Anticommuting sets for the Majorana–Hubbard model on the complete bipartite graph of 2 + 4 sites

The γᵢ are Hermitian, with γᵢγⱼ + γⱼγᵢ = 2δᵢⱼ, and act on 8 states, of both fermion parities. A string is a Hermitian product such as iγ₁γ₂, and squares to 1. Enclose the lowest eigenvalue E₀ of
  (a) H = iγ₁γ₃ + iγ₁γ₄ + iγ₁γ₅ + iγ₁γ₆ + iγ₂γ₃ + iγ₂γ₄ + iγ₂γ₅ + iγ₂γ₆ − 2γ₁γ₂γ₃γ₄ − 2γ₁γ₂γ₃γ₅ − 2γ₁γ₂γ₃γ₆ − 2γ₁γ₂γ₄γ₅ − 2γ₁γ₂γ₄γ₆ − 2γ₁γ₂γ₅γ₆
  (b) H = iγ₁γ₃ + iγ₁γ₄ + iγ₁γ₅ + iγ₁γ₆ + iγ₂γ₃ + iγ₂γ₄ + iγ₂γ₅ + iγ₂γ₆ + 3γ₁γ₂γ₃γ₄ + 3γ₁γ₂γ₃γ₅ + 3γ₁γ₂γ₃γ₆ + 3γ₁γ₂γ₄γ₅ + 3γ₁γ₂γ₄γ₆ + 3γ₁γ₂γ₅γ₆

Bounds are rounded outwards (lower ones down, upper ones up). Percentages come from the rounded numbers as printed.

(a) Giving each term its own lowest eigenvalue, E₀ ≥ −20. These terms anticommute:
  iγ₁γ₃ with iγ₁γ₄, iγ₁γ₅, iγ₁γ₆, iγ₂γ₃, γ₁γ₂γ₄γ₅, γ₁γ₂γ₄γ₆, γ₁γ₂γ₅γ₆
  iγ₁γ₄ with iγ₁γ₅, iγ₁γ₆, iγ₂γ₄, γ₁γ₂γ₃γ₅, γ₁γ₂γ₃γ₆, γ₁γ₂γ₅γ₆
  iγ₁γ₅ with iγ₁γ₆, iγ₂γ₅, γ₁γ₂γ₃γ₄, γ₁γ₂γ₃γ₆, γ₁γ₂γ₄γ₆
  iγ₁γ₆ with iγ₂γ₆, γ₁γ₂γ₃γ₄, γ₁γ₂γ₃γ₅, γ₁γ₂γ₄γ₅
  iγ₂γ₃ with iγ₂γ₄, iγ₂γ₅, iγ₂γ₆, γ₁γ₂γ₄γ₅, γ₁γ₂γ₄γ₆, γ₁γ₂γ₅γ₆
  iγ₂γ₄ with iγ₂γ₅, iγ₂γ₆, γ₁γ₂γ₃γ₅, γ₁γ₂γ₃γ₆, γ₁γ₂γ₅γ₆
  iγ₂γ₅ with iγ₂γ₆, γ₁γ₂γ₃γ₄, γ₁γ₂γ₃γ₆, γ₁γ₂γ₄γ₆
  iγ₂γ₆ with γ₁γ₂γ₃γ₄, γ₁γ₂γ₃γ₅, γ₁γ₂γ₄γ₅
  γ₁γ₂γ₃γ₄ with γ₁γ₂γ₃γ₅, γ₁γ₂γ₃γ₆, γ₁γ₂γ₄γ₅, γ₁γ₂γ₄γ₆
  γ₁γ₂γ₃γ₅ with γ₁γ₂γ₃γ₆, γ₁γ₂γ₄γ₅, γ₁γ₂γ₅γ₆
  γ₁γ₂γ₃γ₆ with γ₁γ₂γ₄γ₆, γ₁γ₂γ₅γ₆
  γ₁γ₂γ₄γ₅ with γ₁γ₂γ₄γ₆, γ₁γ₂γ₅γ₆
  γ₁γ₂γ₄γ₆ with γ₁γ₂γ₅γ₆
A sum Σ aP of mutually anticommuting strings squares to Σ a², so it is at least −√(Σ a²). Splitting the terms into such groups,
  iγ₁γ₃ + iγ₂γ₃ − 2γ₁γ₂γ₄γ₅ − 2γ₁γ₂γ₄γ₆ − 2γ₁γ₂γ₅γ₆ ≥ −√(1 + 1 + 4 + 4 + 4) = −√14
  iγ₁γ₄ + iγ₁γ₅ + iγ₁γ₆ ≥ −√(1 + 1 + 1) = −√3
  iγ₂γ₄ + iγ₂γ₅ + iγ₂γ₆ ≥ −√(1 + 1 + 1) = −√3
  −2γ₁γ₂γ₃γ₄ − 2γ₁γ₂γ₃γ₅ − 2γ₁γ₂γ₃γ₆ ≥ −√(4 + 4 + 4) = −2√3
and E₀ ≥ −4√3 − √14 ≥ −10.6699.

Putting a = ⟨P⟩ gives Σ⟨P⟩² ≤ 1 on any such set. These inequalities can be added with weights, even where the sets overlap. The weighted sets
  1 × {iγ₁γ₆, iγ₂γ₆, γ₁γ₂γ₃γ₄, γ₁γ₂γ₃γ₅, γ₁γ₂γ₄γ₅}
  1 × {iγ₁γ₅, iγ₂γ₅, γ₁γ₂γ₃γ₄, γ₁γ₂γ₃γ₆, γ₁γ₂γ₄γ₆}
  1 × {iγ₁γ₃, iγ₂γ₃, γ₁γ₂γ₄γ₅, γ₁γ₂γ₄γ₆, γ₁γ₂γ₅γ₆}
  1 × {iγ₁γ₄, iγ₂γ₄, γ₁γ₂γ₃γ₅, γ₁γ₂γ₃γ₆, γ₁γ₂γ₅γ₆}
add up to ⟨iγ₁γ₃⟩² + ⟨iγ₁γ₄⟩² + ⟨iγ₁γ₅⟩² + ⟨iγ₁γ₆⟩² + ⟨iγ₂γ₃⟩² + ⟨iγ₂γ₄⟩² + ⟨iγ₂γ₅⟩² + ⟨iγ₂γ₆⟩² + 2⟨γ₁γ₂γ₃γ₄⟩² + 2⟨γ₁γ₂γ₃γ₅⟩² + 2⟨γ₁γ₂γ₃γ₆⟩² + 2⟨γ₁γ₂γ₄γ₅⟩² + 2⟨γ₁γ₂γ₄γ₆⟩² + 2⟨γ₁γ₂γ₅γ₆⟩² ≤ 4. By Cauchy–Schwarz, with each squared coupling divided by its coefficient in that sum,
  ⟨H⟩² ≤ 4·(1 + 1 + 1 + 1 + 1 + 1 + 1 + 1 + 4/2 + 4/2 + 4/2 + 4/2 + 4/2 + 4/2) = 80,
so E₀ ≥ −4√5 ≥ −8.9443.

For an upper bound, start from the uniform mixture with γ₁γ₂γ₄γ₅ = γ₁γ₂γ₃γ₆ = 1. With c = cos θ and s = sin θ, U = exp(iθG/2) has U†PU = cP + i·sPG if P anticommutes with G. Apply U in turn for
  G = iγ₄γ₆, c₁ = 21/29, s₁ = −20/29
  G = γ₂γ₃γ₄γ₅, c₂ = 21/29, s₂ = −20/29
  G = γ₁γ₃γ₅γ₆, c₃ = 15/17, s₃ = −8/17
  G = γ₁γ₄γ₅γ₆, c₄ = 24/25, s₄ = 7/25
Only products of the fixed strings have nonzero means in the starting state, so ⟨iγ₁γ₃⟩ = c₁s₂c₄ − c₂c₃s₄ = −47061/71485, ⟨iγ₁γ₄⟩ = c₂s₃ = −168/493, ⟨iγ₁γ₅⟩ = −s₁s₂ = −400/841, ⟨iγ₁γ₆⟩ = 0, ⟨iγ₂γ₃⟩ = s₁s₃ = 160/493, ⟨iγ₂γ₄⟩ = s₁c₃s₄ = −84/493, ⟨iγ₂γ₅⟩ = c₁s₃c₄ = −4032/12325, ⟨iγ₂γ₆⟩ = s₂c₃c₄ − c₁c₂s₄ = −261279/357425, ⟨γ₁γ₂γ₃γ₄⟩ = −s₁c₂ = 420/841, ⟨γ₁γ₂γ₃γ₅⟩ = s₂s₃ = 160/493, ⟨γ₁γ₂γ₃γ₆⟩ = c₁c₃ = 315/493, ⟨γ₁γ₂γ₄γ₅⟩ = c₁c₂c₄ + s₂c₃s₄ = 119028/357425, ⟨γ₁γ₂γ₄γ₆⟩ = −c₁s₃s₄ = 1176/12325, ⟨γ₁γ₂γ₅γ₆⟩ = −s₁c₃c₄ = 288/493. This gives ⟨H⟩ = −47061/71485 − 168/493 − 400/841 + 160/493 − 84/493 − 4032/12325 − 261279/357425 − 2·(420/841) − 2·(160/493) − 2·(315/493) − 2·(119028/357425) − 2·(1176/12325) − 2·(288/493) ≤ −7.3297.

Hence −8.9443 ≤ E₀ ≤ −7.3297, a gap of 22% of the trial energy's depth below the spectrum's mean (at 0). Numerically (uncertified) E₀ ≈ −7.6507, so the lower bound has 80% of the slack.

(b) Term by term, E₀ ≥ −26. Grouping the terms,
  iγ₁γ₃ + iγ₂γ₃ + 3γ₁γ₂γ₄γ₅ + 3γ₁γ₂γ₄γ₆ + 3γ₁γ₂γ₅γ₆ ≥ −√(1 + 1 + 9 + 9 + 9) = −√29
  iγ₁γ₄ + iγ₁γ₅ + iγ₁γ₆ ≥ −√(1 + 1 + 1) = −√3
  iγ₂γ₄ + iγ₂γ₅ + iγ₂γ₆ ≥ −√(1 + 1 + 1) = −√3
  3γ₁γ₂γ₃γ₄ + 3γ₁γ₂γ₃γ₅ + 3γ₁γ₂γ₃γ₆ ≥ −√(9 + 9 + 9) = −3√3
and E₀ ≥ −5√3 − √29 ≥ −14.0455.

The weighted sets
  1 × {iγ₁γ₆, iγ₂γ₆, γ₁γ₂γ₃γ₄, γ₁γ₂γ₃γ₅, γ₁γ₂γ₄γ₅}
  1 × {iγ₁γ₅, iγ₂γ₅, γ₁γ₂γ₃γ₄, γ₁γ₂γ₃γ₆, γ₁γ₂γ₄γ₆}
  1 × {iγ₁γ₃, iγ₂γ₃, γ₁γ₂γ₄γ₅, γ₁γ₂γ₄γ₆, γ₁γ₂γ₅γ₆}
  1 × {iγ₁γ₄, iγ₂γ₄, γ₁γ₂γ₃γ₅, γ₁γ₂γ₃γ₆, γ₁γ₂γ₅γ₆}
add up to ⟨iγ₁γ₃⟩² + ⟨iγ₁γ₄⟩² + ⟨iγ₁γ₅⟩² + ⟨iγ₁γ₆⟩² + ⟨iγ₂γ₃⟩² + ⟨iγ₂γ₄⟩² + ⟨iγ₂γ₅⟩² + ⟨iγ₂γ₆⟩² + 2⟨γ₁γ₂γ₃γ₄⟩² + 2⟨γ₁γ₂γ₃γ₅⟩² + 2⟨γ₁γ₂γ₃γ₆⟩² + 2⟨γ₁γ₂γ₄γ₅⟩² + 2⟨γ₁γ₂γ₄γ₆⟩² + 2⟨γ₁γ₂γ₅γ₆⟩² ≤ 4. By Cauchy–Schwarz,
  ⟨H⟩² ≤ 4·(1 + 1 + 1 + 1 + 1 + 1 + 1 + 1 + 9/2 + 9/2 + 9/2 + 9/2 + 9/2 + 9/2) = 140,
so E₀ ≥ −2√35 ≥ −11.8322.

For an upper bound, start from the uniform mixture with γ₁γ₂γ₄γ₅ = γ₁γ₂γ₃γ₆ = −1. Apply U in turn for
  G = iγ₄γ₆, c₁ = 21/29, s₁ = −20/29
  G = γ₂γ₄γ₅γ₆, c₂ = 15/17, s₂ = 8/17
  G = γ₁γ₃γ₄γ₆, c₃ = 15/17, s₃ = 8/17
  G = γ₁γ₃γ₄γ₅, c₄ = 12/13, s₄ = −5/13
Then ⟨iγ₁γ₃⟩ = 0, ⟨iγ₁γ₄⟩ = s₁s₂ = −160/493, ⟨iγ₁γ₅⟩ = −c₂s₃ = −120/289, ⟨iγ₁γ₆⟩ = −c₁s₂c₄ + c₂c₃s₄ = −66897/108953, ⟨iγ₂γ₃⟩ = −s₂c₃c₄ + c₁c₂s₄ = −68535/108953, ⟨iγ₂γ₄⟩ = −c₁s₃c₄ = −2016/6409, ⟨iγ₂γ₅⟩ = −s₁c₃s₄ = −1500/6409, ⟨iγ₂γ₆⟩ = −s₁s₃ = 160/493, ⟨γ₁γ₂γ₃γ₄⟩ = s₁c₃c₄ = −3600/6409, ⟨γ₁γ₂γ₃γ₅⟩ = c₁s₃s₄ = −840/6409, ⟨γ₁γ₂γ₃γ₆⟩ = −c₁c₃ = −315/493, ⟨γ₁γ₂γ₄γ₅⟩ = −c₁c₂c₄ − s₂c₃s₄ = −46860/108953, ⟨γ₁γ₂γ₄γ₆⟩ = −s₂s₃ = −64/289, ⟨γ₁γ₂γ₅γ₆⟩ = s₁c₂ = −300/493. This gives ⟨H⟩ = −160/493 − 120/289 − 66897/108953 − 68535/108953 − 2016/6409 − 1500/6409 + 160/493 + 3·(−3600/6409) + 3·(−840/6409) + 3·(−315/493) + 3·(−46860/108953) + 3·(−64/289) + 3·(−300/493) ≤ −9.9822.

Hence −11.8322 ≤ E₀ ≤ −9.9822, a gap of 19% of the trial energy's depth below the spectrum's mean (at 0). Numerically E₀ ≈ −10.1980, so the lower bound has 88% of the slack.